Free energy of the spin-½ transverse-field Ising model on the trellis lattice with two types of bond at T = 2

The infinite trellis lattice has sites A and B in each cell (x,y). With a bare letter meaning cell 0, the bonds of type 1 are the translates of A–A(1,0), A–B(0,−1) and B–B(1,0); those of type 2 are the translates of A–B and A–B(−1,0). Each site has Pauli matrices X, Y, Z, and H is the sum of −XᵢXⱼ over bonds of type 1, (1/2) XᵢXⱼ over bonds of type 2 and −Zᵢ over sites. Bound f = −T ln tr e^(−H/T) per site.

Bounds are rounded outwards (lower ones down, upper ones up). Gaps and their scale Δ come from the printed numbers, and Δ is rounded up.

Cover the lattice with copies of a tile of N sites. The product of their Gibbs states gives Nf ≤ −T ln tr e^(−H_tile/T) + ⟨cut bonds⟩ (Gibbs–Bogoliubov).

The tile 1 = B, 2 = A(0,1) has these levels.
even number of ↓: on ↑↑, ↓↓, [−2, −1; −1, 2] gives −√5, √5
odd number of ↓: on ↑↓, ↓↑, [0, −1; −1, 0] gives −1, 1
The trace is e^(1.1180) + e^(1/2) + e^(−1/2) + e^(−1.118) ≈ 5.641, and the cut bonds average zero, so f ≤ −1.7300.

The tile 1 = B(−1,−1), 2 = B(0,−1), 3 = A(−1,0), 4 = A, repeated by (2,0) and (0,1), has these levels.
even number of ↓: the characteristic polynomial has the factor E⁴ − 32E² + 128, and the levels are −5.226, −2.165, 0 (×4), 2.165, 5.226
odd number of ↓: −2 − 2√2, −2 (×2), 2 − 2√2, −2 + 2√2, 2 (×2), 2 + 2√2
With them unrounded, the trace is e^(2.61) + e^(2.41) + e^(1.08) + 2e^(1) + e^(0.41) + … ≈ 40.62, so f ≤ −1.8521.

These are the bounds from the tiles found to keep the most squared coupling, with times that leave out that search.
N | bonds kept | f ≤ | time
2 | 1 of 5 | −1.7300 | 0.02 s
4 | 4 of 10 | −1.8521 | <0.01 s
6 | 7 of 15 | −1.8951 | 0.01 s
8 | 10 of 20 | −1.9168 | 0.03 s
10 | 13 of 25 | −1.9299 | 0.4 s

Now order the sites by y, then x, then letter. Give each a shield, a few earlier sites, and let h be its bonds to earlier sites plus its field. By strong subadditivity, f is at least the mean over sites of ⟨h⟩ − T[S(site and shield) − S(shield)]. Each term alone is at least −T ln λmax(R), where R is e^(−h/T) traced over the site.
A has the earlier neighbours B(−1,0), A(−1,0), B(0,−1), and R has eigenvalues 2.321 (×4), 2.869 (×2), 4.103 (×2). Its shield then grows by B(1,−1).
B has the earlier neighbours A, B(−1,0), and R has eigenvalues 2.321 (×2), 2.869 (×2). Its shield then grows by B(1,−1), B(2,−1).
So −ln(4.103 × 2.869) gives f ≥ −2.47. The Markov entropy decomposition instead minimizes that mean over density matrices that agree wherever their images under H's symmetries overlap, with shields grown to k sites. Its gap to the best tiling's f ≤ −1.9299 is given relative to Δ = 0.841, the most that the best lower bound lets f lie below −T ln 2.
k | unknown averages | f ≥ | gap/Δ | time
2 | 63 | −2.2813 | 42% | 0.2 s
3 | 101 | −2.2677 | 40% | 0.2 s
4 | 412 | −2.2268 | 35% | 1 s

These are some uncertified averages in the density matrices that attain those bounds, with a dash where none of them holds the sites.
average | k = 2 | k = 3 | k = 4
⟨XX⟩ on A, A(1,0) | 0.692 | 0.711 | 0.741
⟨XX⟩ on A, B(0,−1) | 0.742 | 0.723 | 0.722
⟨XX⟩ on A, B | −0.703 | −0.671 | −0.705
⟨Z⟩ on A | 0.283 | 0.281 | 0.280
⟨XX⟩ on B(−1,0), B(0,−1) | −0.840 | −0.689 | −0.666
⟨XX⟩ on A(−1,0), B(0,−1) | 0.816 | 0.902 | 0.739
⟨XX⟩ on B(−1,0), B(1,−1) | – | −0.722 | −0.723

With translations as the only lattice symmetry, k = 3 gives −2.2829. For comparison, the high-temperature series −T ln 2 − (11/8)T⁻¹ − (1/4)T⁻² + (3/64)T⁻³ is no bound. It is set beside the bounds on f here.
T | k = 3 ≥ | tiles ≤ | series
8 | −5.768 | −5.688 | −5.721
4 | −3.220 | −3.056 | −3.131
2 | −2.268 | −1.929 | −2.130
1 | −2.129 | −1.600 | −2.271
1/2 | −2.127 | −1.540 | −3.722